Uncertainty principles compared for a quadratic-plus-cubic potential in three dimensions

A particle in three dimensions has H = −∇² + V with V = 4r³ − 4r² (ħ²/2m = 1). E₀ is its lowest energy. Find which inequalities for the kinetic energy T bound E₀, and how well.

Bounds are rounded outwards (lower ones down, upper ones up). Gaps and percentages come from the rounded numbers as printed.

The ground state has no node, so work among radial states. Here ∇²ψ = ψ″ + 2ψ′/r, with weight r².

The radial field r^q has divergence (q + 2)r^(q − 1), so Cauchy–Schwarz gives 4T⟨r^(2q)⟩ ≥ (q + 2)²⟨r^(q − 1)⟩². The power means ⟨r^k⟩^(1/k) grow with k.

Hardy, q = −1. T ≥ (1/4)⟨1/r²⟩, so H ≥ U = 4r³ − 4r² + 1/(4r²), and
  r²(U + 4/25) = 4r⁵ − 4r⁴ + 4r²/25 + 1/4 = r(r − 4/5)²(4r² + 12r/5 + 32/25) + (84/125)(r − 64/105)² + 89/262500 ≥ 0
gives E₀ ≥ −4/25 = −0.16.

Coulomb, q = 0. With s = 1/⟨1/r⟩, T ≥ 1/s². But ⟨r²⟩ ≥ s² points the wrong way for −4r², so the minimum of 4s³ − 4s² + 1/s², about 0.9095, is not shown to be a bound.

Heisenberg, q = 1. With s = √⟨r²⟩, T ≥ 9/(4s²), while ⟨r³⟩ ≥ s³ and ⟨r²⟩ = s². So ⟨H⟩ ≥ F = 4s³ − 4s² + 9/(4s²), and
  s²(F − 11/5) = 4s⁵ − 4s⁴ − 11s²/5 + 9/4 = (s − 1)²(4s³ + 4s² + 4s + 1) + (4/5)(s − 5/4)² ≥ 0
gives E₀ ≥ 11/5 = 2.2.

Upper bound. The mean energy of any trial state is at least E₀. The state ψ = e^(−a²r²/2) has ⟨rⁿ⁺²⟩/⟨rⁿ⟩ = (n + 3)/(2a²) and ⟨r⟩ = 2/(√π·a), and kinetic energy 3a²/2. So ⟨H⟩ = 3a²/2 + 16/(√π·a³) − 6/a², which has a minimum near a = 1.31, and a = 4/3 gives E₀ ≤ 8/3 + 27/(4√π) − 27/8 = 27/(4√π) − 17/24 < 3.10.

So 2.20 ≤ E₀ ≤ 3.10, a gap of 25% of the zero-point energy (3.61). Numerically (uncertified) E₀ ≈ 3.022. On the same scale the lower bounds −0.16 and 2.20 miss it by 88% and 23%, and the upper by 2.2%.